Certified correlations of the spin-1 Heisenberg chain of linked isosceles triangles

Each cell n ∈ ℤ has spins aₙ, bₙ and cₙ of length 1 (ħ = 1), and

H = Σₙ [aₙ·bₙ + bₙ·cₙ + 0.5 aₙ·cₙ + 1.5 cₙ·aₙ₊₁].

Bound the mean of O = cₙ·aₙ₊₁, averaged over n, in every ground state, and then other correlations.

Bounds are rounded outwards (lower ones down, upper ones up). Widths come from the printed bounds.

The spectrum of O runs from −2 to 1. A matrix-product state of bond dimension χ = 48 has energy at most U = −4.6441 per cell. A ground state of H is a trial state for H + tΣₙO, so if that operator's energy is at least L(t), then t⟨O⟩ ≥ L(t) − U.

For t = 1, that operator is the sum of the translates of

K = a₂·b₂ + b₂·c₂ + 0.5 a₂·c₂ + 1.25 c₁·a₂ + 1.25 c₂·a₃.

The lowest sectors of K begin at −5.782 for total spin 0, −6.3813 for 1 and −4.594 for 2. So ⟨O⟩ ≥ (−6.382 + 4.6441)/1 ≥ −1.738.

For t = −1, take

K = a₂·b₂ + b₂·c₂ + 0.5 a₂·c₂ + 0.25 c₁·a₂ + 0.25 c₂·a₃.

The lowest sectors of K begin at −3.121 for total spin 0, −3.190 for 1 and −2.734 for 2. So ⟨O⟩ ≤ (−3.190 + 4.6441)/(−1) ≤ −1.454.

Averaged over translations, any state's density matrix on the consecutive sites b₁, c₁, a₂, b₂, c₂, a₃, b₃ (written b₁…b₃) has equal marginals on its first and last four spins. Minimizing the energy over all such matrices, at round values of t picked with hindsight from the optimization below, gives:

t | L(t) | ⟨O⟩
−1 | −3.171 | ≤ −1.473
−0.5 | −3.895 | ≤ −1.498
−0.2 | −4.3512 | ≤ −1.464
0.2 | −4.9828 | ≥ −1.694
0.5 | −5.473 | ≥ −1.658
1 | −6.315 | ≥ −1.671

With t optimized for each side, and shown rounded, the interval closes as follows. Each row rests on separate certificates, which are not printed. At infinite t, H drops out, which leaves a bound on O alone, such as an end of its spectrum. Widths are fractions of the operator's spectral range.

best cluster tried of each length, by L(0) | L(0) | best t (lower, upper) | ⟨O⟩ | width | time
a₁…a₂ | −5.175 | ∞, −1.5 | −2 to −1.429 | 19% | 0.07 s
c₁…a₃ | −4.713 | 1.12, −0.8775 | −1.737 to −1.456 | 9.4% | 0.1 s
a₁…c₂ | −4.712 | 1.12, −0.87 | −1.737 to −1.458 | 9.3% | 0.3 s
b₁…b₃ | −4.664 | 0.52, −0.48 | −1.657 to −1.498 | 5.3% | 2 s

Without any U, b₁…b₃ allows −2 to 1; with U = −2.99999 (χ = 1), −2 to −0.333; with U = −4.447 (χ = 2), −1.813 to −1.299; with U = −4.559 (χ = 4), −1.749 to −1.389.

The same method bounds other means. The last two columns, from the density matrix that gives L(0) and from the trial state, are uncertified.

operator | spectral range | proved on b₁…b₃ | width | at L(0) | trial state
aₙ·bₙ | 3 | −1.366 to −1.136 | 7.7% | −1.257 | −1.259
aₙ·cₙ | 3 | 0.231 to 0.635 | 13% | 0.440 | 0.456
cₙ·aₙ₊₁ | 3 | −1.657 to −1.498 | 5.3% | −1.579 | −1.569
(aₙ·bₙ)² | 3 | 1.907 to 2.341 | 14% | 2.117 | 2.088
(cₙ·aₙ₊₁)² | 3 | 2.538 to 3.002 | 15% | 2.776 | 2.732
bₙ·aₙ₊₁ | 3 | 0.627 to 0.863 | 7.9% | 0.754 | 0.728
aₙ·aₙ₊₁ | 3 | −0.557 to −0.096 | 15% | −0.326 | −0.304
bₙ·bₙ₊₁ | 3 | −0.972 to −0.531 | 15% | −0.774 | −0.665
aₙ·bₙ₊₁ | 3 | 0.098 to 0.625 | 18% | 0.417 | 0.290

These averages over n have consequences. The spins aₙ and bₙ are entangled for at least some n, as −1.136 < −1, the limit for separable states. The term 0.5 aₙ·cₙ has a positive mean energy, at least 0.115. The spins cₙ and aₙ₊₁ are entangled for at least some n, as −1.498 < −1.